Weighted cluster bounds for the t–Jz model on the triangular lattice at n = 2/5

Spin-½ electrons move on an infinite two-dimensional lattice, and the operators c are projected so that no site is doubly occupied. The bond vectors, in the lattice basis, are (1,0), (0,1), (1,1). Each site has six bonds.

  H = Σ_bonds [−t T_ij + Jz(Sᶻ_i Sᶻ_j − (1/4) n_i n_j)],

with T_ij = Σ_σ (c†_iσ c_jσ + h.c.), n_i = n_i↑ + n_i↓ and S_i the spin at i. Here t = −1 and Jz = 0.2. There are n = 2/5 electrons per site, with any magnetization, and e is the ground-state energy per site. How well do clusters of 2 to 10 sites bound e from below?

Bounds are rounded outwards (lower ones down, upper ones up), and a tiny safety margin can shift even round values. Unless stated otherwise, gaps and percentages come from the printed numbers.

Single bonds. First write H as a sum of two-site operators h.
  3 per cell: h = T_12 + 0.2 Sᶻ_1 Sᶻ_2 − 0.05 n_1 n_2. With N = 0 to 2 electrons the lowest levels are 0, −1 and −0.1.
A bond holds N = 4/5 on average, and the cheapest mixture has N = 0 and 1, with weights 1/5 and 4/5, so e ≥ 3 × [1/5 × (0) + 4/5 × (−1)] = −2.4000.

Upper bounds come from trial states. Uncorrelated sites, filled at random, have energy −0.024. A Fermi sea with one fixed spin direction on each site (a net spin of 0.20 per site) gives e ≤ −0.8932. Separate strips holding 5/6 of the bonds, in matrix-product states of bond dimension 50, give e ≤ −0.7942. A gap is the distance from a lower bound to −0.8932, relative to the energy −0.024 + 0.8932 = 0.8692 gained over the uncorrelated sites.

Anderson's clusters. Averaging a ground state over the lattice's symmetries keeps its energy and gives equivalent terms equal means. So if a cluster operator h has the same total coefficient, for each type of term, as one cell of H − μ Σ n_i, then e − 0.4μ = ⟨h⟩, which is at least the lowest level λ of h over all sectors of particle number and Sᶻ. Each bound has its own best μ, and a cluster's means refer to a mixture of the lowest states of h with the right density. The table gives the lower bound on e when each total is shared equally, and when the shares are optimized. Sites are named by position, so 10 is the site at (1,0).
row | sites | shape | bonds | largest sector | equal weights | optimized | gap | seconds
(a) | 00 01 11 | triangle | 3 | 6 | −1.2601 | −1.2601 | 42% | <0.1
(b) | 00 01 10 11 | two triangles | 5 | 12 | −1.3330 | −1.2361 | 39% | 0.1
(c) | 00 01 02 11 12 | three triangles | 7 | 30 | −1.3600 | −1.1790 | 33% | 0.2
(d) | 00 01 02 11 12 22 | four triangles | 9 | 90 | −1.2788 | −1.1771 | 33% | 0.2
(e) | 00 01 10 11 12 21 | four triangles | 9 | 90 | −1.2791 | −1.1534 | 30% | 0.4
(f) | 00 01 10 11 12 21 22 | six triangles | 12 | 210 | −1.1917 | −1.0913 | 23% | 0.5
(g) | 00 01 02 10 11 12 21 22 | seven triangles | 14 | 560 | −1.1691 | −1.0715 | 21% | 3
(h) | 00 01 02 10 11 12 21 22 23 | eight triangles | 16 | 1680 | −1.1749 | −1.0638 | 20% | 12
(i) | 00 01 02 10 11 12 13 21 22 23 | ten triangles | 19 | 4200 | −1.1194 | −1.0348 | 16% | 15
With equal weights (b), (c), (d), (e) and (h) each lose to some smaller cluster. Optimized, (f) with 7 sites beats every equal-weight row.

Number the sites as listed, from 1. Row (b) has bonds 12 13 14 24 34. Its optimized weights, at μ = −2.74, round to
  h = 2.07(T_12 + T_13 + T_24 + T_34)/4 + 0.93 T_14 + 0.48(Sᶻ_1 Sᶻ_2 + Sᶻ_1 Sᶻ_3 + Sᶻ_2 Sᶻ_4 + Sᶻ_3 Sᶻ_4)/4 + 0.12 Sᶻ_1 Sᶻ_4 − 0.12(n_1 n_2 + n_1 n_3 + n_2 n_4 + n_3 n_4)/4 − 0.03 n_1 n_4 + 1.99(n_1 + n_4)/2 + 0.75(n_2 + n_3)/2.
With 0, 1, 2, … electrons the lowest levels are about 0.00, −0.143, −0.138, 0.21, 2.50. The proved minimum gives e ≥ −0.1431 − 2.74 × 0.4 = −1.2391. A separate certificate, not shown, has less rounded coefficients, and its own minimum over all particle numbers gives −1.2361.

Row (d) has bonds 12 14 23 24 25 35 45 46 56. Its optimized weights, at μ = −2.2, round to
  h = 1.17(T_12 + T_14 + T_23 + T_35 + T_46 + T_56)/6 + 1.83(T_24 + T_25 + T_45)/3 + 0.82(Sᶻ_1 Sᶻ_2 + Sᶻ_1 Sᶻ_4 + Sᶻ_2 Sᶻ_3 + Sᶻ_3 Sᶻ_5 + Sᶻ_4 Sᶻ_6 + Sᶻ_5 Sᶻ_6)/6 − 0.22(Sᶻ_2 Sᶻ_4 + Sᶻ_2 Sᶻ_5 + Sᶻ_4 Sᶻ_5)/3 + 0.03(n_1 n_2 + n_1 n_4 + n_2 n_3 + n_3 n_5 + n_4 n_6 + n_5 n_6)/6 − 0.18(n_2 n_4 + n_2 n_5 + n_4 n_5)/3 + 0.25(n_1 + n_3 + n_6)/3 + 1.95(n_2 + n_4 + n_5)/3.
The levels are about 0.00, −0.13, −0.297, −0.297, −0.09, 0.09, 1.79. The proved minimum gives e ≥ −0.2973 − 2.2 × 0.4 = −1.1773. A separate certificate with less rounded coefficients gives −1.1771.

Row (e) has bonds 12 13 14 24 25 34 36 45 46. Its optimized weights, at μ = −2.43, round to
  h = 0.7(T_12 + T_13)/2 + 0.59 T_14 + 0.87(T_24 + T_34)/2 + 0.44(T_25 + T_36)/2 + 0.4(T_45 + T_46)/2 − 0.01(Sᶻ_1 Sᶻ_2 + Sᶻ_1 Sᶻ_3)/2 − 0.02 Sᶻ_1 Sᶻ_4 + 0.08(Sᶻ_2 Sᶻ_4 + Sᶻ_3 Sᶻ_4)/2 + 0.11(Sᶻ_2 Sᶻ_5 + Sᶻ_3 Sᶻ_6)/2 + 0.44(Sᶻ_4 Sᶻ_5 + Sᶻ_4 Sᶻ_6)/2 + 0.06(n_1 n_2 + n_1 n_3)/2 − 0.06 n_1 n_4 − 0.09(n_2 n_4 + n_3 n_4)/2 − 0.01(n_2 n_5 + n_3 n_6)/2 − 0.05(n_4 n_5 + n_4 n_6)/2 + 0.42 n_1 + 0.79(n_2 + n_3)/2 + 0.93 n_4 + 0.29(n_5 + n_6)/2.
The levels are about 0.00, −0.179, −0.181, −0.182, 0.01, 0.50, 2.15. The proved minimum gives e ≥ −0.1821 − 2.43 × 0.4 = −1.1541. A separate certificate with less rounded coefficients gives −1.1534.

Row (f) has bonds 12 13 14 24 25 34 36 45 46 47 57 67. In its certificate, at μ = −2.13, h is the sum over rows of the coefficient times the average of the operators.
operators | equal share | mean at equal shares (uncertified) | optimized coefficient, rounded
T_ij, total 3:
  T_12, T_13, T_25, T_36, T_57, T_67 | 1/2 | −0.43 | 1.16
  T_14, T_24, T_34, T_45, T_46, T_47 | 1/2 | −0.35 | 1.84
Sᶻ_i Sᶻ_j, total 0.6:
  Sᶻ_1 Sᶻ_2, Sᶻ_1 Sᶻ_3, Sᶻ_2 Sᶻ_5, Sᶻ_3 Sᶻ_6, Sᶻ_5 Sᶻ_7, Sᶻ_6 Sᶻ_7 | 1/2 | −0.004 | 0.48
  Sᶻ_1 Sᶻ_4, Sᶻ_2 Sᶻ_4, Sᶻ_3 Sᶻ_4, Sᶻ_4 Sᶻ_5, Sᶻ_4 Sᶻ_6, Sᶻ_4 Sᶻ_7 | 1/2 | −0.01 | 0.12
n_i n_j, total −0.15:
  n_1 n_2, n_1 n_3, n_2 n_5, n_3 n_6, n_5 n_7, n_6 n_7 | 1/2 | 0.07 | −0.2
  n_1 n_4, n_2 n_4, n_3 n_4, n_4 n_5, n_4 n_6, n_4 n_7 | 1/2 | 0.21 | 0.05
n_i, total 2.13:
  n_1, n_2, n_3, n_5, n_6, n_7 | 6/7 | 0.35 | 1.35
  n_4 | 1/7 | 0.70 | 0.78
The levels are about 0.00, −0.16, −0.241, −0.239, −0.223, 0.08, 0.48, 1.86. The proved minimum gives e ≥ −0.2408 − 2.13 × 0.4 = −1.0928. A separate certificate with less rounded coefficients gives −1.0913. Equal weights let ⟨n_4⟩ exceed ⟨n_1⟩ by 0.35, and the optimum brings both to about 0.40.

Reweighting (f) gains 0.1004, or 34% of its gap at equal weights. By the unrounded bounds of separate runs, reweighting only n_i n_j gives 73% of that gain, only n_i gives 44%, only T_ij gives 26% and only Sᶻ_i Sᶻ_j gives 1%. Reweighting all but n_i n_j gives over 99%, all but n_i gives 82%, all but T_ij gives 78% and all but Sᶻ_i Sᶻ_j gives over 99%.

The gap 0.1981 of (f) splits among the terms of H by the difference of their uncertified means:
term | coefficient per site | mean in the bound | in the best trial state | part of the gap
T_ij | 3 | −0.3571 | −0.2908 | 0.199
Sᶻ_i Sᶻ_j | 0.6 | −0.0028 | 0.0000 | 0.002
n_i n_j | −0.15 | 0.1220 | 0.1389 | −0.003

Result: −1.0348 ≤ e ≤ −0.8932, a gap of 16%. The lower bound comes from row (i), by a separate certificate that is not shown.